Model of an ion on sidebands of two modes with a Stark term and a Kerr term: which of two sectors lies lower

A doublet (σz = ±1, σ₊ = σ₋† = |↑⟩⟨↓|) couples to untruncated oscillators a and b. In units of a's quantum,
H = a†a + b†b + σz − 0.1σz a†a + 0.02a†²a² + 0.4(a²σ₊ + a†²σ₋) + 0.8(b†σ₊ + bσ₋).
E₁ is the lowest energy among the states that H connects to |0,0,↑⟩ (no quanta in a, none in b), and E₂ the same for |0,1,↓⟩. Enclose E₂ − E₁.

Bounds, which may include a small safety margin, are rounded outwards (lower ones down, upper ones up), and pivots are rounded down. Gaps come from the printed numbers.

First sector. bσ₋ annihilates |0,0,↑⟩, and a†²σ₋ and b†σ₊ alternately generate |0,0,↑⟩, |2,0,↓⟩, |2,1,↑⟩, |4,1,↓⟩, |4,2,↑⟩, …. In this chain d(n) = ⟨n|H|n⟩ and β(n) = ⟨n−1|H|n⟩², counting sites from 0.
|2j,j,↑⟩: d(2j) = 2j + j + 1 − 0.1(2j) + 0.02(2j)(2j−1) = 0.08j² + 2.76j + 1, β(2j) = 0.64j.
|2j+2,j,↓⟩: d(2j+1) = (2j+2) + j − 1 + 0.1(2j+2) + 0.02(2j+2)(2j+1) = 0.08j² + 3.32j + 1.24, β(2j+1) = 0.16(2j+2)(2j+1).
Thus d = 1, 1.24, 3.84, 4.64, 6.84, 8.2, 10, 11.92, … and β = 0, 0.32, 0.64, 1.92, 1.28, 4.8, 1.92, 8.96, ….

Second sector. a²σ₊ annihilates |0,1,↓⟩, and b†σ₊ and a†²σ₋ alternately generate |0,1,↓⟩, |0,2,↑⟩, |2,2,↓⟩, |2,3,↑⟩, |4,3,↓⟩, ….
|2j,j+1,↓⟩: d(2j) = 2j + (j+1) − 1 + 0.1(2j) + 0.02(2j)(2j−1) = 0.08j² + 3.16j, β(2j) = 0.16(2j)(2j−1).
|2j,j+2,↑⟩: d(2j+1) = 2j + (j+2) + 1 − 0.1(2j) + 0.02(2j)(2j−1) = 0.08j² + 2.76j + 3, β(2j+1) = 0.64(j+2).
Thus d = 0, 3, 3.24, 5.84, 6.64, 8.84, 10.2, 12, … and β = 0, 1.28, 0.32, 1.92, 1.92, 2.56, 4.8, 3.2, ….

In the second sector, ψ = (20, −7, 1) has Σψ² = 450 and Σdψ² = 147 + 3.24 = 150.24, and the links subtract 2(140√1.28 + 7√0.32) ≥ 324.7, so ⟨H⟩ ≤ (150.24 − 324.7)/450 ≤ −0.387. For any weight q > 0, a link can lower the energy by at most qψ(n)² + (β/q)ψ(n−1)², by a completed square. So H ≥ diag R, with R(n) = d(n) − q(n) − β(n+1)/q(n+1) and q(0) = 0. In the first sector, q(2j) = 2.5j and q(2j+1) = 0.8(2j+2) give
R(2j) = 0.08j² + 2.76j + 1 − 2.5j − 0.2(2j+1) = 0.08j² − 0.14j + 0.8,
R(2j+1) = 0.08j² + 3.32j + 1.24 − 0.8(2j+2) − 0.256 = 0.08j² + 1.72j − 0.616.
Beyond site 3, R(n) ≥ R(4) = 0.84 ≥ x = 0.443, so there the pivots of H − x, eliminated inwards by p(n) = d(n) − x − β(n+1)/p(n+1), are at least q(n). From q(4) = 5, rounding down:
p(3): 4.197 − 1.28/5 → 3.941
p(2): 3.397 − 1.92/3.941 → 2.909
p(1): 0.797 − 0.64/2.909 → 0.576
p(0): 0.557 − 0.32/0.576 → 0.001
All are positive, so E₁ ≥ 0.443 > −0.387 ≥ E₂.

Conversely, for E₁, ψ = (10, −10, 3, −1) has Σψ² = 210 and Σdψ² = 100 + 124 + 34.56 + 4.64 = 263.2, and the links subtract 2(100√0.32 + 30√0.64 + 3√1.92) ≥ 169.45, so ⟨H⟩ ≤ (263.2 − 169.45)/210 ≤ 0.447. For E₂, q(2j) = 1.6(2j) and q(2j+1) = 1.6(j+2) give
R(2j) = 0.08j² + 3.16j − 1.6(2j) − 0.4 = 0.08j² − 0.04j − 0.4,
R(2j+1) = 0.08j² + 2.76j + 3 − 1.6(j+2) − 0.1(2j+1) = 0.08j² + 0.96j − 0.3.
Beyond site 3, R(n) ≥ R(4) = −0.16 ≥ x = −0.39, and from q(4) = 6.4:
p(3): 6.23 − 1.92/6.4 → 5.93
p(2): 3.63 − 1.92/5.93 → 3.306
p(1): 3.39 − 0.32/3.306 → 3.293
p(0): 0.39 − 1.28/3.293 → 0.001
Hence 0.83 ≤ E₁ − E₂ ≤ 0.447 + 0.39 = 0.837.

With more digits, and the two gaps' sum relative to the splitting of about 0.833:
last site kept | E₁ | E₂ | both gaps/splitting | decided | time
1 | [0.42, 0.55] | [−0.390, −0.378] | 0.17 | yes | 7 ms
2 | [0.439, 0.460] | [−0.3891, −0.3879] | 0.027 | yes | 8 ms
3 | [0.4442, 0.4453] | [−0.388822, −0.388773] | 0.0014 | yes | 7 ms
4 | [0.44428, 0.44445] | [−0.3888199, −0.3888171] | 2.1e-4 | yes | 7 ms
5 | [0.4443496, 0.4443533] | [−0.38881911, −0.38881899] | 4.6e-6 | yes | 8 ms
So −0.8331725 ≤ E₂ − E₁ ≤ −0.8331685 from the last row, against −1 without the coupling. The last row's upper states have ⟨a†a⟩ ≈ 1.03, ⟨b†b⟩ ≈ 0.0402 and ⟨σz⟩ ≈ 0.049, against ⟨a†a⟩ ≈ 0.00653, ⟨b†b⟩ ≈ 1.11 and ⟨σz⟩ ≈ −0.789 (uncertified).

With the couplings scaled by λ:
λ | E₂ − E₁
0.25 | [−0.959, −0.958]
0.5 | [−0.899, −0.898]
0.75 | [−0.858, −0.857]
1 | [−0.834, −0.833]
1.25 | [−0.819, −0.818]
1.5 | [−0.805, −0.804]
2 | [−0.737, −0.736]